A two-dimensional donor with Rashba coupling, in a Zeeman field

In effective atomic units, H = ½p² + 2(σ_xp_y − σ_yp_x) − σ_z − 1/r, with Pauli matrices σ. Enclose E, the lowest level with J_z = L_z + σ_z/2 = 3/2, in the 2D continuum.

Bounds, including intermediate ones, are rounded outwards (lower ones down, upper ones up), and each ε up to which W ≥ 0 is proved is rounded down. Gaps and percentages come from the printed numbers.

Without the attraction, H₀ has the lowest band ½p² − √((2p_y)² + (2p_x)² + 1²). At its minimum the spin makes an angle with the field whose cosine is 0.25, and the energy is E₀ = −2²/2 − 1²/8 = −2.125.

Absorbing the coupling into a matrix gauge field costs at most (4 + 4)/2, so the diamagnetic inequality gives E ≥ −2 − 4 − 1 = −7. Giving 0.125p² to the attraction puts its lowest level in this sector, n = 3/2, at −(2/9)/0.25. Then the band of H₀ − 0.125p² starts at −2²/1.5 − 0.75·1²/8 = −265/96. Together, E ≥ −3.6494. From above, the trial function r e^(−λr) with n, m, spin = 3/2, 1, ↑ has ⟨H⟩ = 0.5λ² − (2/3)λ − 1, and λ = 0.67 gives E ≤ −1.2222.

To prove E ≥ ε, show that H − ε has no negative eigenvalue. For a share t of the kinetic energy, write H − ε = [t(p² + λ²)/2 − 1/r] + W. The bracket is diagonal in the Sturmians, which are Coulomb functions with the common exponent λ and ⟨1/r⟩ = 1. Its entries are tλn − 1, with n = radial nodes + |m| + ½, so only the first few are negative. If W ≥ 0, then W ≥ WP(PWP)⁻¹PW for any projector P (Aronszajn), and with P on a few Sturmians that leaves a finite matrix. For one function φ, with w = ⟨s, Wφ⟩ on each Sturmian s, the determinant changes sign, so that one negative eigenvalue is lifted, if ⟨φ, Wφ⟩ + Σw²/(tλn − 1) < 0. Sturmians left out of a table have w = 0.

Take t = 0.22, λ = 2.5 and ε = −3.36. Then the band of H₀ − 0.11p² starts at −2²/1.56 − 0.78·1²/8 ≥ −2.66161. That is at least ε + tλ²/2 = −2.6725, so W ≥ 0. For the single Sturmian φ with n, m, spin = 3/2, 1, ↑,
  Wφ = [2.925/r + 0.235 + 2(σ_xp_y − σ_yp_x) − σ_z]φ.
The table has each operator's element between s and φ at λ = 1. By scaling, w is their sum with the weights 0.235/2.5 = 0.094, 2 and −1/2.5 = −0.4, plus 2.925 for s = φ.
s (n, m, spin) | overlap | σ_xp_y − σ_yp_x | σ_z | w | tλn − 1 | w²/(tλn − 1)
3/2, 1, ↑ | 3/2 | 0 | 3/2 | 2.466 | −0.175 | −34.75
5/2, 1, ↑ | −√3/2 | 0 | −√3/2 | 0.2650 | 0.375 | 0.1873
5/2, 2, ↓ | 0 | √3 | 0 | 3.464 | 0.375 | 32.00
The last column and ⟨φ, Wφ⟩ = 2.466 add up to −0.097 < 0. That lifts the bracket's only negative entry, so E ≥ −3.36.

A mixture φ = Σ c·s does better, at t = 0.16, λ = 3 and ε = −3.25. Then the band of H₀ − 0.08p² starts at −2²/1.68 − 0.84·1²/8 ≥ −2.48596. That covers ε + tλ²/2 = −2.53. With ⟨X⟩ for ⟨s, Xφ⟩ at λ = 3,
  w = ⟨s, Wφ⟩ = 2.52·n·c − 1.25⟨1⟩ + 2⟨σ_xp_y − σ_yp_x⟩ − ⟨σ_z⟩.
s (n, m, spin) | c | ⟨1⟩ | ⟨σ_xp_y − σ_yp_x⟩ | ⟨σ_z⟩ | w | tλn − 1 | w²/(tλn − 1)
3/2, 1, ↑ | 10 | 5.289 | −8.660 | 5.289 | 8.580 | −0.28 | −262.9
5/2, 1, ↑ | −1 | −3.720 | 0 | −3.720 | 2.070 | 0.2 | 21.42
5/2, 2, ↓ | −5 | −4.167 | 17.32 | 4.167 | 4.182 | 0.2 | 87.45
7/2, 1, ↑ | 0 | 0.4714 | 3.536 | 0.4714 | 6.011 | 0.68 | 53.14
7/2, 2, ↓ | 0 | 1.863 | −2.236 | −1.863 | −4.938 | 0.68 | 35.86
Here Σ cw = 62.82 and the last column sums to −65.03. Their total is negative, so E ≥ −3.25.

Now P takes all Sturmians with n ≤ N. The upper bound is Rayleigh–Ritz's in the same shells, with its own λ, and both are checked in interval arithmetic.
N | functions | λ | t | lower | upper | gap/binding | seconds, given λ
3/2 | 1 | 2.6 | 0.211 | −3.37 | −1.2 | 2.2 | 0.01
5/2 | 3 | 2.4 | 0.204 | −3.204 | −2.92 | 0.29 | 0.01
7/2 | 5 | 2.8 | 0.165 | −3.151 | −3.036 | 0.12 | 0.01
11/2 | 9 | 2.8 | 0.16 | −3.1138 | −3.1017 | 0.012 | 0.009
15/2 | 13 | 2.8 | 0.159 | −3.10980 | −3.10857 | 0.0012 | 0.01
21/2 | 19 | 2.5 | 0.18 | −3.109362 | −3.109334 | 2.8e-5 | 0.009
29/2 | 27 | 2.5 | 0.18 | −3.10935125 | −3.10935106 | 1.9e-7 | 0.01
λ and t are only roughly tuned in each row, so a row can do worse than an earlier bound. The binding energy obeys 0.98435106 ≤ E₀ − E ≤ 0.98435125, and relative gaps use its lower end. The earlier lower bounds fall short of the best upper one by 395% (diamagnetic inequality), 55% (shared kinetic energy), 25% (one-function projection) and 14% (mixture).

Perturbation theory from −2/9 adds −1 at first order, and −8 (|m| = 2) at second order. Its total, −9.22, is below the best lower bound by 621% of the binding energy.

At N = 21/2 and λ = 2.5, a small t leaves more Sturmians with tλn < 1, and a large t makes W ≥ 0 fail sooner:
t | 1/(tλ) | W ≥ 0 is proved up to ε = | lower
0.02 | 20.0 | −2.2259 | none found
0.04 | 10.0 | −2.3284 | −3.1109
0.1 | 4.00 | −2.6473 | −3.109421
0.18 | 2.22 | −3.1041 | −3.109362
0.35 | 1.14 | −4.2520 | −4.26

The best Ritz function's moments (uncertified), with the first trial's in brackets, are ⟨1/r⟩ ≈ 1.25 (0.447), ⟨r⟩ ≈ 0.988 (2.99), ⟨σ_xp_y − σ_yp_x⟩ ≈ −2.20 (0) and ⟨σ_z⟩ ≈ 0.280 (1.00). The weights of abs(m) = 1 and 2 are 0.6399 and 0.3601.

Other levels, bounded the same way:
sector | level | lower | upper | level − E ≥ | ≤
J_z = 1/2 | 1 | −5.45516 | −5.45515 | −2.34581 | −2.34579
J_z = −1/2 | 1 | −4.80116 | −4.80115 | −1.69181 | −1.69179
J_z = −3/2 | 1 | −2.99829 | −2.99821 | 0.11106 | 0.11115

The sector's lowest level of H + gσ_z is concave in g, and its slope is the mean ⟨σ_z⟩. So the chords between lower bounds at ±g and E ≤ −3.10935106 enclose that mean.
g | lower at g | lower at −g | mean ≥ | ≤
0.3 | −3.03526662 | −3.20294771 | 0.246 | 0.312
0.03 | −3.10105717 | −3.11784055 | 0.2764 | 0.2830
0.003 | −3.10851305 | −3.11019141 | 0.27933 | 0.28012